Intermediate Hamiltonians for a power-law potential in two dimensions

In the continuum in two dimensions, H = −∇² + V(r) (ħ = 1, mass ½), with V(r) = r³. Bound the lowest level E with |m| = 1 and with |m| = 2, by splitting off a solvable harmonic Hamiltonian H₀ and projecting the rest on N functions. Errors, in brackets, are relative to the kinetic energy.

Bounds are rounded outwards (lower ones down, upper ones up). Errors come from the printed numbers.

Write H = H₀ + W with W > 0. By Cauchy–Schwarz, W ≥ Σ|i⟩(B⁻¹)ᵢⱼ⟨j| for any N functions, where Bᵢⱼ = ⟨i|1/W|j⟩. Bazley takes H₀'s lowest eigenstates, so the levels are bounded below by those of an N×N matrix, but capped at the first level of H₀ that is left out. Ritz's upper bound uses ⟨i|W|j⟩ in place of B⁻¹. Integrals and eigenvalues are enclosed in interval arithmetic, and errors are measured from the middle of a validated node count's interval. The tables give that matrix's lowest eigenvalue, the cap, and the resulting bounds.

For |m| = 1, 4.78991826 < E < 4.78991827, with a kinetic energy near 2.87, and the next level is between 11.127553 and 11.127554, with a kinetic energy near 6.68. The base potential 1.44r² − 1.1 leaves W = 1.1 − 1.44r² + r³. H₀'s levels begin 3.7, 8.5 and 13.3, and its first two reduced radial functions are r^(3/2) e^(−3r²/5) and (1 − 3r²/5)r^(3/2) e^(−3r²/5). In the first, ⟨1/W⟩ ≈ 1.100294, whose inverse 0.908848 replaces ⟨W⟩ = 25√30 √π/96 − 1.3 ≈ 1.22816. For N = 2, with normalized functions, B ≈ [[1.100294, 0.3548915], [0.3548915, 0.6304606]] and B⁻¹ ≈ [[1.11047, −0.625091], [−0.625091, 1.93801]].
N | matrix's lowest | cap | lower | Ritz | lower, next level
1 | 4.609 | 8.5 | 4.60 (6.6%) | 4.93 (4.9%) | 8.50 (39%)
2 | 4.7419 | 13.3 | 4.741 (1.7%) | 4.7950 (0.18%) | 10.50 (9.4%)
3 | 4.7692 | 18.1 | 4.769 (0.73%) | 4.7938 (0.14%) | 11.059 (1.0%)
4 | 4.78758 | 22.9 | 4.7875 (0.084%) | 4.79049 (0.020%) | 11.068 (0.89%)
6 | 4.7899076 | 32.5 | 4.789907 (0.00039%) | 4.78991901 (0.000026%) | 11.1242 (0.050%)

Lowering the base to 1.44r² − 8.3 makes W more nearly constant, but lowers the caps. In its lowest state, ⟨1/W⟩ ≈ 0.1200952, whose inverse 8.32673 replaces ⟨W⟩ = 5.9 + 25√30 √π/96 ≈ 8.42816. For N = 2, with normalized functions, B ≈ [[0.1200952, 0.01032755], [0.01032755, 0.09985406]] and B⁻¹ ≈ [[8.40145, −0.868932], [−0.868932, 10.1045]].
N | matrix's lowest | cap | lower | Ritz | lower, next level
1 | 4.8267 | 1.3 | 1.30 (122%) | 4.93 (4.9%) | 1.30 (147%)
2 | 4.78735 | 6.1 | 4.7873 (0.091%) | 4.7950 (0.18%) | 6.10 (75%)
3 | 4.787699 | 10.9 | 4.7876 (0.081%) | 4.7938 (0.14%) | 10.90 (3.4%)
4 | 4.7894999 | 15.7 | 4.78949 (0.015%) | 4.79049 (0.020%) | 11.1223 (0.079%)
6 | 4.78991696 | 25.3 | 4.7899169 (0.000048%) | 4.78991901 (0.000026%) | 11.12683 (0.011%)
The cap sets the lower bound on E at N = 1.
The lowered base gives the better lower bound on E at N = 2, 3, 4 and 6.

For |m| = 2, 7.64711815 < E < 7.64711816, with a kinetic energy near 4.59, and the next level is between 14.41507 and 14.41508, with a kinetic energy near 8.65. With the base 1.44r² − 1.1, H₀'s levels begin 6.1, 10.9 and 15.7, and its first two reduced radial functions are r^(5/2) e^(−3r²/5) and (1 − 2r²/5)r^(5/2) e^(−3r²/5). In the first, ⟨1/W⟩ ≈ 0.849348, whose inverse 1.17737 replaces ⟨W⟩ ≈ 1.92428. For N = 2, with normalized functions, B ≈ [[0.849348, 0.416142], [0.416142, 0.603509]] and B⁻¹ ≈ [[1.77809, −1.22606], [−1.22606, 2.50239]].
N | matrix's lowest | cap | lower | Ritz | lower, next level
1 | 7.277 | 10.9 | 7.27 (8.2%) | 8.03 (8.3%) | 10.90 (41%)
2 | 7.6182 | 15.7 | 7.618 (0.63%) | 7.6541 (0.15%) | 13.66 (8.7%)
3 | 7.6204 | 20.5 | 7.620 (0.59%) | 7.6512 (0.089%) | 14.25 (1.9%)
4 | 7.64154 | 25.3 | 7.6415 (0.12%) | 7.6484 (0.028%) | 14.367 (0.56%)
6 | 7.6470990 | 34.9 | 7.647099 (0.00042%) | 7.6471242 (0.00013%) | 14.4074 (0.089%)

Lowering the base to 1.44r² − 8.3 makes W more nearly constant, but lowers the caps. In its lowest state, ⟨1/W⟩ ≈ 0.1127925, whose inverse 8.86584 replaces ⟨W⟩ ≈ 9.12428. For N = 2, with normalized functions, B ≈ [[0.1127925, 0.01590242], [0.01590242, 0.09199241]] and B⁻¹ ≈ [[9.087315, −1.570894], [−1.570894, 11.14202]].
N | matrix's lowest | cap | lower | Ritz | lower, next level
1 | 7.766 | 3.7 | 3.70 (86%) | 8.03 (8.3%) | 3.7 (124%)
2 | 7.64446 | 8.5 | 7.6444 (0.059%) | 7.6541 (0.15%) | 8.50 (68%)
3 | 7.64450 | 13.3 | 7.6445 (0.057%) | 7.6512 (0.089%) | 13.30 (13%)
4 | 7.646175 | 18.1 | 7.64617 (0.021%) | 7.6484 (0.028%) | 14.4105 (0.053%)
6 | 7.64711329 | 27.7 | 7.6471132 (0.00011%) | 7.6471242 (0.00013%) | 14.4135 (0.018%)
The cap sets the lower bound on E at N = 1.
The lowered base gives the better lower bound on E at N = 2, 3, 4 and 6.